A Delsarte–Yudin test of the axes through an eigenspace embedding of the locally Petersen Hall graph as a ground state of 1/r on ℝP¹²

N = 65 undirected axes in ℝ¹³ act as classical particles. Two at an angle θ have the distance r = sin θ. The energy E sums 1/r over all 2080 pairs, and E₀ is its minimum. The candidate is the axes through the vertices of the locally Petersen Hall graph, which is distance-regular with intersection array {10, 6, 4; 1, 2, 5}, projected on the eigenspace 5 of its adjacency matrix and normalized.

Bounds are rounded outwards (lower ones down, upper ones up). Unlike other decimals, differences from a bound (also as percentages) use its printed value.

A vertex has 10, 30, 24 others at graph distances 1, 2, 3. The eigenvalue equation for the inner products t_i at distance i reads 10t₁ = 5, 1 + 3t₁ + 6t₂ = 5t₁, 2t₁ + 4t₂ + 4t₃ = 5t₂, so they are 1/2, 0, −1/4. Their squares sum to 5 over all vertices, which confirms the dimension 65/5 = 13. For axes these inner products are squared.

With t = cos²θ, a pair has f(t) = 1/(1 − t)^(1/2). The zonal polynomials of ℝP¹² are P₁ = (13t − 1)/12, P₂ = (85t² − 30t + 1)/56, P₃ = (2261t³ − 1615t² + 255t − 5)/896, P₄ = (10925t⁴ − 12236t³ + 3990t² − 380t + 5)/2304, … Decimals are calculated from unrounded values, and then rounded.
t | partners n | f | P₁ | P₂ | P₃ | P₄
0 | 30 | 1 | −1/12 | 1/56 | −5/896 | 5/2304
1/16 | 24 | 1.0327956 | −1/64 | −139/14336 | 21221/3670016 | −0.0025975
1/4 | 10 | 1.1547005 | 3/16 | −19/896 | −439/57344 | 309/65536
So E/N = ½ Σ n f = 33.16705. The candidate's structure factors S_k = 1 + Σ n P_k are S₁ = 0, S₂ = 1955/1792, S₃ = 410495/458752, S₄ = 1.0499, so it's a 1-design. Any configuration's S_k are sums of squares, and for h = Σ c_k P_k,
2E/N = 65c₀ − h(1) + Σ n (f − h) + Σ_(k≥1) c_k S_k.
A bound needs h ≤ f and c₁, c₂, … ≥ 0.

Interpolating f at its own 0, 1/16, 1/16, 1/4, 1/4 gives Newton coefficients 1, 0.52472894, 0.41752567, 0.44905662, 0.51401729, and h = 1.0463073 + 0.64739958 P₁ + 0.51784967 P₂ + 0.32970878 P₃ + 0.10840237 P₄. It proves E₀/N ≥ 32.680, and misses the candidate by (c₂S₂ + c₃S₃ + c₄S₄)/2 ≈ 0.487.

With S₁ = 0 the 64 partners have the mean t = 1/16, so Jensen's inequality suggests a tangent there. At t = 1/16, f = 1.0327956 and f′ = 0.5508243, so the tangent is h = 1.0407401 + 0.5084532 P₁. The slack f − h = (t − 1/16)² f⁽²⁾(ξ)/2 is nonnegative, like every derivative of f. Hence E₀/N ≥ (65c₀ − h(1))/2 ≈ (65 × 1.0407401 − 1.5491933)/2, and
33.049 ≤ E₀/N ≤ 33.168.

These bounds differ by 0.119, which is 37% of the 0.319 saved over random positions. Of the slack, 20.8% comes from t = 0 and 79.2% from t = 1/4. The candidate is not a ground state: numerical descent reaches a verified E/N ≤ 33.063, which is below the candidate's E/N by 0.104, or 87% of the gap. So 33.049 ≤ E₀/N ≤ 33.063.